Ground-state bootstrap of a Kerr oscillator with one-, two- and three-photon driving

A bosonic mode a has, with no cut-off on the number of quanta,
  H = 0.25a†³a³ − 0.5a†²a² + 2a†a − (a† + a) + 0.5(a†² + a²) − 0.25(a†³ + a³).
Bound its lowest eigenvalue E₀ on both sides.

Bounds, including derived ones, are rounded outwards (lower ones down, upper ones up). Widths and growth factors come from the printed numbers, and keep two significant digits.

Means are taken in a ground state, averaged over complex conjugation, so they are real. The equation of motion is
  [a, H] = 0.75a†²a³ − a†a² − 0.75a†² + a† + 2a − 1
For y(m, n) = ⟨a†ᵐaⁿ⟩, stationarity is the recursion
  0.75(m − n) y(m + 2, n + 2) + 0.25(m − n)(3m + 3n − 7) y(m + 1, n + 1) + 0.75n y(m + 2, n − 1) − 0.75m y(m − 1, n + 2) − n y(m + 1, n − 1) + 0.25(m − n)(m² + mn + n² − 5m − 5n + 12) y(m, n) + m y(m − 1, n + 1) + 0.75n(n − 1) y(m + 1, n − 2) + n y(m, n − 1) − m y(m − 1, n) − 0.75m(m − 1) y(m − 2, n + 1) − 0.5n(n − 1) y(m, n − 2) + 0.5m(m − 1) y(m − 2, n) + 0.25n(n − 2)(n − 1) y(m, n − 3) − 0.25m(m − 2)(m − 1) y(m − 3, n) = 0
Some of its first cases, as ⟨[O, H]⟩ = 0, are
  O = a: 0.75⟨a†²a³⟩ − ⟨a†a²⟩ − 0.75⟨a²⟩ + 3⟨a⟩ − 1 = 0
  O = a²: 1.5⟨a†²a⁴⟩ − 0.5⟨a†a³⟩ − 1.5⟨a†a²⟩ + 3⟨a²⟩ + 2⟨a†a⟩ − 3.5⟨a⟩ + 1 = 0
  O = a†a²: 0.75⟨a†³a⁴⟩ + 0.5⟨a†²a³⟩ + 0.75⟨a⁴⟩ − 1.5⟨a†a³⟩ − ⟨a³⟩ + 3⟨a†a²⟩ − 0.5⟨a²⟩ − 2⟨a†a⟩ + ⟨a⟩ = 0
  O = a³: 2.25⟨a†²a⁵⟩ + 1.5⟨a†a⁴⟩ − 2.25⟨a†²a²⟩ + 4.5⟨a³⟩ + 3⟨a†a²⟩ − 3⟨a²⟩ − 4.5⟨a†a⟩ + 3⟨a⟩ − 1.5 = 0
No operator lowers the ground energy, so ⟨O†[H, O]⟩ ≥ 0:
  O = a: −0.75⟨a†³a³⟩ + ⟨a†²a²⟩ + 0.75⟨a³⟩ − ⟨a²⟩ − 2⟨a†a⟩ + ⟨a⟩ ≥ 0
  O = a†: 0.75⟨a†³a³⟩ + 1.25⟨a†²a²⟩ − 0.75⟨a³⟩ + ⟨a²⟩ − ⟨a⟩ + 2 ≥ 0
  O = a†a: 2.25⟨a³⟩ − 2⟨a²⟩ + ⟨a⟩ ≥ 0
  O = a²: −1.5⟨a†⁴a⁴⟩ + 0.5⟨a†³a³⟩ + 1.5⟨a†a⁴⟩ − 2⟨a†a³⟩ − 3⟨a†²a²⟩ + 1.5⟨a³⟩ + 2⟨a†a²⟩ − ⟨a²⟩ ≥ 0
  O = a†²: 1.5⟨a†⁴a⁴⟩ + 11.5⟨a†³a³⟩ − 1.5⟨a†a⁴⟩ + 2⟨a†a³⟩ + 18⟨a†²a²⟩ − 4.5⟨a³⟩ − 2⟨a†a²⟩ + 5⟨a²⟩ + 9⟨a†a⟩ − 4⟨a⟩ + 6 ≥ 0

For a short certificate, H equals −0.49 + v†Gv, where the positive pivots of G's Gaussian elimination show that it is a sum of squares:
  v = (a†a², a², a†a, a, a†, 1), G = [0.25, 0.111, −0.111, −0.687, −0.109, 0.279; 0.111, 0.521, 0.109, −0.416, −0.25, 0.26; −0.111, 0.109, 0.103, 0.2672, −0.0192, −0.0782; −0.687, −0.416, 0.2672, 1.9184, 0.349, −0.8; −0.109, −0.25, −0.0192, 0.349, 0.135, −0.1808; 0.279, 0.26, −0.0782, −0.8, −0.1808, 0.355], pivots ≈ 0.25, 0.47, 6.0×10⁻⁴, 0.0038, 1.7×10⁻⁴, 0.0035
So E₀ ≥ −0.49.

By themselves, squares O†O with O above degree 3 add nothing, since their leading terms can't cancel. They count in the rows that impose both ⟨O†O⟩ ≥ 0 and ⟨O†[H, O]⟩ ≥ 0. The table has the least and greatest ⟨H⟩ that the constraints allow, for all O up to a degree, from exactly checked semidefinite duals. The width between them is relative to 0.0968, the best upper bound's gain over the best coherent state, whose energy is about −0.3641.

constraints | free moments | lower | upper | width | seconds
squares only | 15 | −0.4631 | none | — | 0.03
both, degree 3 | 18 | −0.4631 | −0.3764 | 0.90 | 0.08
both, degree 4 | 23 | −0.460880 | −0.4586 | 0.024 | 0.1
both, degree 5 | 28 | −0.4608644280 | −0.4608632 | 1.3×10⁻⁵ | 0.3
both, degree 6 | 33 | −0.4608644276 | −0.4608644275 | 1.0×10⁻⁹ | 0.7

A trial state with 70 oscillator states gives E₀ ≤ −0.4608644275. With constraints left out at degree 5, each bound's distance from the opposite end of the best interval, [−0.4608644276, −0.4608644275], grows by the factor in brackets:

restriction | lower | upper
O above degree 3 only annihilates | −0.4621 (×2.5×10⁶) | −0.4265 (×28000)
O above degree 3 has at most one creation operator | −0.460887 (×45000) | −0.4274 (×27000)
⟨O†[H, O]⟩ ≥ 0 only to degree 4, stationarity kept | −0.460864448 (×41) | −0.46067 (×160)
⟨O†O⟩ only to degree 4 | −0.4608701 (×11000) | −0.460817 (×39)

With ⟨H⟩ at most the trial state's energy, the constraints bound other means, beside uncertified values.

mean of | certified at degree 5 | an optimum with squares only
a†a | [0.16559, 0.16560] | 0.17
a†²a² | [0.08755, 0.08756] | 0.10
a† + a | [0.60156, 0.60157] | 0.60
a†² + a² | [−0.15621, −0.15620] | −0.14

The best coherent state, rounded to a = 0.4, gives E₀ ≤ −0.3637. On the Fock states |0⟩, |1⟩, |2⟩, |3⟩, |4⟩,
  H = [0, −1, 0.5√2, −0.25√6, 0; −1, 2, −√2, 0.5√6, −0.5√6; 0.5√2, −√2, 3, −√3, √3; −0.25√6, 0.5√6, −√3, 4.5, −2; 0, −0.5√6, √3, −2, 8],
and the vector (1, 0.39, −0.07, 0.04, 0.08) gives E₀ ≤ −0.4585. The ratio ⟨a†²a²⟩/⟨a†a⟩² is in [3.1925, 3.1933], so the quanta are bunched. The variance of a + a† is in [0.8130, 0.8132], below the vacuum's 1.